Grand potential of free fermions on the bilayer square lattice at T = 1/2

The infinite bilayer square lattice has sites A and B in each cell (r₁,r₂). The bonds are A–A(1,0), A–A(0,1), A–B, B–B(1,0), B–B(0,1) and their translates, where a bare letter means cell 0. Spinless fermions hop with the one-particle matrix h, whose elements are −1 on every bond, at zero chemical potential. With Boltzmann's constant 1, bound W = −T ln 2 − Ω, where Ω is the grand potential per site.

Bounds are rounded outwards (lower ones down, upper ones up), and the gaps between them come from the printed numbers.

Over h's eigenvalues ε, Ω = ⟨ε⟩/2 − T⟨ln 2cosh(ε/2T)⟩. So W is the mean of g(x) = (1/2) ln cosh(√x) over the spectrum of x = h². As a sum of T ln(1 + x/ν²) over Matsubara frequencies ν, g has derivatives of alternating sign. The largest absolute row sum of h is 5, so x ≤ 25.

Summing the squares in a row of hᵏ gives the diagonal of h²ᵏ.
h²: 5×1² = 5; h⁴: 5² + 8×2² + 4×1² = 61; h⁶: 13² + 4×12² + 4×6² + 12×3² + 4×1² = 1001; h⁸: 61² + 4×40² + 4×36² + 4×22² + 8×12² + 4×6² + 12×4² + 4×1² = 18733.

For k = 0, 1, …, the moments mₖ = ⟨xᵏ⟩ begin 1, 5, 61, 1001, 18733, 375745, 7858225, 168992045. The means of (25 − x)xᵏ begin 20, 64, 524, 6292, 92580, 1535400.

A Gauss, Radau or Lobatto rule replaces the spectrum by a few weighted nodes with the same moments up to order K, fixing none, one or both ends of x's range as nodes. The others are the roots of a polynomial that is orthogonal under the weight which vanishes at those ends. The rule integrates a Hermite interpolant of g, whose remainder has one sign, so rules with a node at 0 give lower bounds and the others upper bounds.
K = 1: Lobatto gives (4/5) g(0) + (1/5) g(25), so W ≥ 0.430.
   Gauss gives g(5), so W ≤ 0.778.
K = 2: Radau gives (36/61) g(0) + (25/61) g(61/5), so W ≥ 0.573.
   Radau gives (100/109) g(16/5) + (9/109) g(25) ≈ 0.5153 + 0.1778, so W ≤ 0.694.
K = 3: Lobatto gives 0.48733 g(0) + 0.46494 g(131/16) + (321/6725) g(25) ≈ 0 + 0.5048 + 0.1028, so W ≥ 0.607.
   Gauss, from the roots of 3x² − 58x + 107, gives 0.8070 g((29 − 2√130)/3) + 0.19303 g((29 + 2√130)/3) ≈ 0.3224 + 0.3342, so W ≤ 0.657.
K = 4: Radau, from the roots of 107x² − 2717x + 11726, gives 0.3981 g(0) + 0.4848 g(5.513) + 0.1171 g(19.88) ≈ 0 + 0.403 + 0.220, so W ≥ 0.623.
   Radau, from the roots of 133x² − 1923x + 2669, gives 0.72943 g(1.5552) + 0.239634 g(12.9034) + 0.03094 g(25) ≈ 0.23096 + 0.34744 + 0.06663, so W ≤ 0.646.
K = 5: Lobatto, from the roots of 8007x² − 164257x + 557666, gives 0.34691 g(0) + 0.48483 g(4.294) + 0.14672 g(16.22) + 0.021535 g(25) ≈ 0 + 0.3381 + 0.2446 + 0.0464, so W ≥ 0.6291.
   Gauss, from the roots of 1167x³ − 36957x² + 269486x − 261220, gives 0.64260 g(1.1416) + 0.276554 g(9.18896) + 0.080850 g(21.338) ≈ 0.15643 + 0.32364 + 0.15872, so W ≤ 0.6388.
K = 6: Radau, from the roots of 783660x³ − 29695551x² + 304836901x − 710021438, gives 0.2997 g(0) + 0.46885 g(3.2947) + 0.171325 g(12.3731) + 0.060087 g(22.226) ≈ 0 + 0.26915 + 0.24202 + 0.12082, so W ≥ 0.6319.
   Radau, from the roots of 1209135x³ − 32227656x² + 191543131x − 148967303, gives 0.5825 g(0.9132) + 0.2997 g(7.326) + 0.1021 g(18.41) + 0.01569 g(25) ≈ 0.1166 + 0.3024 + 0.1837 + 0.0338, so W ≤ 0.6365.

Gaps are relative to the last row's midpoint, W ≈ 0.634, and some odd K are skipped.
K | W ≥ | W ≤ | gap/W
6 | 0.6319 | 0.6365 | 0.73%
7 | 0.6331 | 0.6354 | 0.36%
8 | 0.6338 | 0.6349 | 0.17%
10 | 0.63420 | 0.63446 | 0.041%
12 | 0.634297 | 0.634359 | 0.0098%
14 | 0.634319 | 0.634336 | 0.0027%
16 | 0.6343252 | 0.6343293 | 0.00065%
18 | 0.6343266 | 0.6343278 | 0.00019%
19 | 0.63432691 | 0.63432745 | 8.5×10⁻⁵%
These rules and 20 exact moments took 0.2 s. The high-temperature series begins 5/4 − 61/24 + 1001/90 − 318461/5040 ≈ −53.36, with growing terms. At K = 8, knowing only x ≤ 50 gives W ≤ 0.6352, and having no ceiling W ≤ 0.6354, which multiply the gap by 1.3 and 1.5.

The derivatives of ½√x tanh(√x/2T) and of √x alternate too. At K = 19, the first gives the energy −0.8568767 ≤ ⟨H − μN⟩ ≤ −0.8568699 per site, hence for the entropy s = (⟨H − μN⟩ − Ω)/T, 0.248047 ≤ s ≤ 0.248063. The second gives −0.923 ≤ Ω ≤ −0.912 at T = 0.